Charge transfer with three strictly correlated electrons on 7 sites of a face-centred cubic lattice

A finite lattice model has three electrons, at most one per site. With coordinates in units of 1/√2, the sites are A (2,1,0), B (1,1,1), C (3,1,1), D (3,0,2), E (0,1,2), F (2,1,2), G (1,2,2). The Coulomb pair energy 60/r is rounded to w = 60, 42, 35, 30, 27 at squared distances r² = 1, 2, 3, 4, 5. For 0 ≤ x ≤ 0.9 the mean occupations are ρ = A 0.1 + x, B 0.9 − x, C 0.4, D 0.2, E x, F 1 − x, G 0.4. A plan is a mixture of configurations (lists of occupied sites) with these means, and V(x) is the least mean repulsion of any plan.

The pair energies are
   B  C  D  E  F  G
A 60 60 35 30 42 35
B    42 35 60 60 60
C       60 27 60 35
D          27 60 30
E             42 60
F                60

Lower bounds. For a potential u on the sites, let c be the least of repulsion minus summed u over the 35 configurations. Averaging over a plan gives V(x) ≥ c + Σ u_i ρ_i(x), a line of slope u_A + u_E − u_B − u_F. Each u below is optimal at the stated x, and a configuration that attains c is in brackets.
1. At x = 0, u = (7, 50, 7, 0, 2, 55, 25) has c = 162 − 112 = 50 (ABF) and Σuρ = 113.5 − 96x, so V ≥ 163.5 − 96x.
2. At x = 0.9, u = (28, 40, 25, 0, 25, 22, 33) has c = 117 − 78 = 39 (ACE) and Σuρ = 84 − 9x, so V ≥ 123 − 9x.
3. Lines 1 and 2 cross at x ≈ 0.47, where u = (11, 36, 23, 11, 0, 36, 11) has c = 100 − 33 = 67 (ADG) and Σuρ = 85.3 − 61x, so V ≥ 152.3 − 61x.
4. Lines 1 and 3 cross at x = 0.32, where u = (11, 36, 23, 11, 0, 48, 23) has c = 100 − 45 = 55 (ADG) and Σuρ = 102.1 − 73x, so V ≥ 157.1 − 73x.
5. Lines 2 and 3 cross at x ≈ 0.56, where u = (18, 30, 33, 8, 0, 30, 8) has c = 117 − 51 = 66 (ACE) and Σuρ = 76.8 − 42x, so V ≥ 142.8 − 42x.
6. Lines 1 and 4 cross at x ≈ 0.28, where u = (7, 50, 12, 0, 7, 55, 30) has c = 114 − 69 = 45 (AEF) and Σuρ = 117.5 − 91x, so V ≥ 162.5 − 91x.

Upper bounds. At both ends, and wherever the highest line changes, a plan attains it:
x = 0: 0.4 BCF + 0.3 BFG + 0.2 BDF + 0.1 AFG costs 0.4·162 + 0.3·180 + 0.2·155 + 0.1·137 = 163.5.
Lines 1 and 6, x = 1/5 = 0.2: 0.4 BCF + 0.2 AEF + 0.2 BDG + 0.1 AFG + 0.1 BFG costs 0.4·162 + 0.2·114 + 0.2·125 + 0.1·137 + 0.1·180 = 144.3.
Lines 6 and 4, x = 5.4/18 = 0.3: 0.3 AEF + 0.3 BCF + 0.2 BDG + 0.1 AFG + 0.1 BCG costs 0.3·114 + 0.3·162 + 0.2·125 + 0.1·137 + 0.1·137 = 135.2.
Lines 4 and 3, x = 4.8/12 = 0.4: 0.4 AEF + 0.2 BCF + 0.2 BCG + 0.1 ADG + 0.1 BDG costs 0.4·114 + 0.2·162 + 0.2·137 + 0.1·100 + 0.1·125 = 127.9.
Lines 3 and 5, x = 9.5/19 = 0.5: 0.5 AEF + 0.3 BCG + 0.1 ADG + 0.1 BCD costs 0.5·114 + 0.3·137 + 0.1·100 + 0.1·137 = 121.8.
Lines 5 and 2, x = 19.8/33 = 0.6: 0.4 AEF + 0.3 BCG + 0.1 ACE + 0.1 ADE + 0.1 ADG costs 0.4·114 + 0.3·137 + 0.1·117 + 0.1·92 + 0.1·100 = 117.6.
x = 0.9: 0.4 ACE + 0.3 AEG + 0.1 ADE + 0.1 ADG + 0.1 AEF costs 0.4·117 + 0.3·125 + 0.1·92 + 0.1·100 + 0.1·114 = 114.9.
Mixing neighbouring plans attains it in between, so V is exact throughout. Its greatest sag below its end-to-end chord is 14.7, and relative to that the largest gap was 35% with 2 lines, 8.2% with 3 or 4 and 2.7% with 5.

At a kink two potentials are optimal, so their difference stops a combination of counts n from fluctuating:
x | slope | in every optimal plan
0.2 | −96 → −91 | n(CEG) = 1
0.3 | −91 → −73 | 18n(CD) + 11n(A) − 7n(B) = 11, and also n(ACD) = 1
0.4 | −73 → −61 | n(FG) = 1
0.5 | −61 → −42 | 16n(C) + 13n(A) + 6n(E) + 3n(DG) = 19, and also n(AC) = 1
0.6 | −42 → −9 | 11n(EG) + 6n(AB) = 17
For any bias b between −42 and −9, V(x) − bx is least at x = 0.6.